Classical Heisenberg spins on the trellis lattice, with J₁, J₂, J₂′, J₃ and J₆

The infinite trellis lattice has sites (0,0), (0,1), repeated with periods (2,0) and (1,2), with metric R² = x² + 3y². Each site has a classical unit vector S in three dimensions, and H = Σ J Sᵢ·Sⱼ, counting each pair once, with couplings labelled by symmetry class.

class | R² | example | pairs per site
1 | 3 | (0,0) to (0,1) | 1/2
2 | 4 | (1,−1) to (0,0) | 1
2′ | 4 | (0,0) to (2,0) | 1
3 | 7 | (0,0) to (2,1) | 1
6 | 16 | (0,0) to (4,0) | 1

Bound the ground-state energy per site, E₀, for (J₁, J₂, J₂′, J₃, J₆) = (10, 2, −9, −2, 3), (4, −2, 1, 1, 1), (6, 3, −5, 2, 1) and (−5, 3, 4, 1, 1).

Decimal bounds are rounded outwards (lower ones down, upper ones up). The field that saturates the spins is rounded up, and gaps come from the printed bounds.

The Luttinger–Tisza method relaxes |S| = 1 on every site to ⟨|S|²⟩ = 1 on average. The energy is then a quadratic form in Fourier modes, so E₀ ≥ min λ(k), where λ is the lowest eigenvalue of Λ = ½ Σ J e^(ik·r), summed over the separations r from one sublattice to another. Here k·r = ux + vy, and the sublattices are those of (0,0) and (0,1). The nonzero upper entries are
Λ₁₁ = Λ₂₂ = J₂′ cos 2u + J₆ cos 4u
Λ₁₂ = (1/2)J₁ e^(iv) + (1/2)J₂(e^(i(u−v)) + e^(i(−u−v))) + (1/2)J₃(e^(i(2u+v)) + e^(i(−2u+v)))

Symmetric points of the zone, with some exact eigenvalues, are:
k₁ = (0°, 0°): (2J₂′ + 2J₆ − J₁ − 2J₂ − 2J₃)/2, (J₁ + 2J₂ + 2J₂′ + 2J₃ + 2J₆)/2
k₂ = (0°, 90°): (2J₂ + 2J₂′ + 2J₆ − J₁ − 2J₃)/2, (J₁ − 2J₂ + 2J₂′ + 2J₃ + 2J₆)/2
k₃ = (90°, 45°): (J₁ − 2J₂′ − 2J₃ + 2J₆)/2, (2J₃ + 2J₆ − J₁ − 2J₂′)/2

For (10, 2, −9, −2, 3), in terms of each class's mean C = ⟨Sᵢ·Sⱼ⟩, the energy per site is E = 5C₁ + 2C₂ − 9C₂′ − 2C₃ + 3C₆ ≥ −21. A squared sum of the spins a, b, c, … of a cluster is never negative, and averaging it over the cluster's symmetry images constrains these means. Brackets give the classes of its pairs. Elaborate squares can do better than simple ones, but are listed only where they match the best bound from λ.
On the equilateral triangle a (1,−1), b (0,0), c (2,0) [ab, ac in class 2; bc in 2′], ⟨|2a + b + c|²⟩ = 6 + 8C₂ + 2C₂′, so L₁ = 3 + 4C₂ + C₂′ ≥ 0.
On the straight row a (−2,0), b (0,0), c (2,0) [ab, bc in 2′; ac in 6], ⟨|2b − a − c|²⟩ = 6 − 8C₂′ + 2C₆, so L₂ = 3 − 4C₂′ + C₆ ≥ 0.
On the rectangle a (0,0), b (2,0), c (0,1), d (2,1) [ac, bd in 1; ab, cd in 2′; ad, bc in 3], ⟨|b + d − a − c|²⟩ = 4 + 4C₁ − 4C₂′ − 4C₃, so L₃ = 1 + C₁ − C₂′ − C₃ ≥ 0.
On the sites of L₂, L₄ = ⟨|a − b + c|²⟩ = 3 − 4C₂′ + 2C₆ ≥ 0. So E + 97/8 = (1/2)L₁ + (3/4)L₂ + 2L₃ + (9/8)L₄ + 3(1 + C₁) ≥ 0.
In floating point, λ = −11, −7, 5 at the symmetric points. The least found is −11.8341, at k = (25.5°, 0°). A grid of N steps along each reciprocal period misses at most B(2π/N)²/8, where B sums bounds on Λ's second derivatives in those phases. With B = 421/16, the grids N = 8, 64, 8192 (refined only where needed, in interval arithmetic) have the least λ = −11.7039, −11.8325, −11.8341, and so prove E₀ ≥ −13.8, −11.865, −11.8342, in 0.2 s.
Coplanar spins at azimuth k·r + φ on the site at r (one φ for each sublattice), with k = (25.5°, 0°), φ = (0°, 180°), all at polar angle 90° (as whenever none is given), have C = (−1, −0.90259, 0.62932, −0.62932, −0.20791) and E ≤ −11.8341. So −11.8342 ≤ E₀ ≤ −11.8341. Relative to the size of the upper bound, the gaps were 77% (bonds), 2.5% (squares) and 0.00085% (Luttinger–Tisza, all from the grid and rounding). The lower bound used only ⟨|S|²⟩ = 1, so it holds for every mode. The uniform mode has eigenvalue −1, so at magnetization M, E ≥ −11.8342 + 10.8342M², and a field h ≥ 21.67, which adds −hM, saturates the spins.

For (4, −2, 1, 1, 1), E = 2C₁ − 2C₂ + C₂′ + C₃ + C₆ ≥ −7.
On the sites of L₁, ⟨|2a − b − c|²⟩ = 6 − 8C₂ + 2C₂′, so L₅ = 3 − 4C₂ + C₂′ ≥ 0.
On the sites of L₃, ⟨|a + b + c + d|²⟩ = 4 + 4C₁ + 4C₂′ + 4C₃, so L₆ = 1 + C₁ + C₂′ + C₃ ≥ 0. So E + 37/8 = (1/8)L₄ + (1/2)L₅ + L₆ + (1 + C₁) + (3/4)(1 + C₆) ≥ 0.
Here λ = 1, −3, −1 at the symmetric points. The least found is −4.4720, at k = (40.3°, 90°). With B = 129/16, the grids N = 8, 64, 8192 have the least λ = −4.4142, −4.4699, −4.47199, and so prove E₀ ≥ −5.04, −4.4797, −4.4720.
Coplanar spins with k = (40.3°, 90°), φ = (0°, 90°) have C = (−1, 0.76267, 0.16333, −0.16333, −0.94665) and E ≤ −4.4719. So −4.4720 ≤ E₀ ≤ −4.4719. The gaps were 57% (bonds), 3.4% (squares) and 0.0022% (Luttinger–Tisza, all from the grid and rounding).

For (6, 3, −5, 2, 1), E = 3C₁ + 3C₂ − 5C₂′ + 2C₃ + C₆ ≥ −14. Better, E + 12 = L₂ + 3(1 + C₁) + 3(1 + C₂) + (1 − C₂′) + 2(1 + C₃) ≥ 0.
Here λ = −12, −6, 5 at the symmetric points. The least found is −12, at k₁.
Collinear spins with k = (0°, 0°), φ = (0°, 180°) have C = (−1, −1, 1, −1, 1) and E = −12. So E₀ = −12. The gaps were 17% (bonds) and 0 (squares).

For (−5, 3, 4, 1, 1), E = −(5/2)C₁ + 3C₂ + 4C₂′ + C₃ + C₆ ≥ −23/2.
On the sites of L₁, L₇ = ⟨|a + b + c|²⟩ = 3 + 4C₂ + 2C₂′ ≥ 0.
On the sites of L₂, ⟨|a + 2b + c|²⟩ = 6 + 8C₂′ + 2C₆, so L₈ = 3 + 4C₂′ + C₆ ≥ 0.
On (−2,0), (2,0), (0,1) [ac, bc in 3; ab in 6], ⟨|a + b + 2c|²⟩ = 6 + 8C₃ + 2C₆, so L₉ = 3 + 4C₃ + C₆ ≥ 0.
On the sites of L₂, L₁₀ = ⟨|a + b + c|²⟩ = 3 + 4C₂′ + 2C₆ ≥ 0. So E + 59/8 = (3/4)L₇ + (1/2)L₈ + (1/4)L₉ + (1/8)L₁₀ + (5/2)(1 − C₁) ≥ 0.
Here λ = 7/2, 1/2, −13/2 at the symmetric points. The least found is −7.1866, at k = (68.7°, 90°). With B = 377/32, the grids N = 8, 64, 8192 have the least λ = −7.1187, −7.1836, −7.18657, and so prove E₀ ≥ −8.03, −7.198, −7.1866.
Coplanar spins with k = (111.3°, 180°), φ = (0°, 180°) have C = (1, −0.36325, −0.73610, −0.73610, 0.08368) and E ≤ −7.1865. So −7.1866 ≤ E₀ ≤ −7.1865. The gaps were 60% (bonds), 2.6% (squares) and 0.0014% (Luttinger–Tisza, all from the grid and rounding).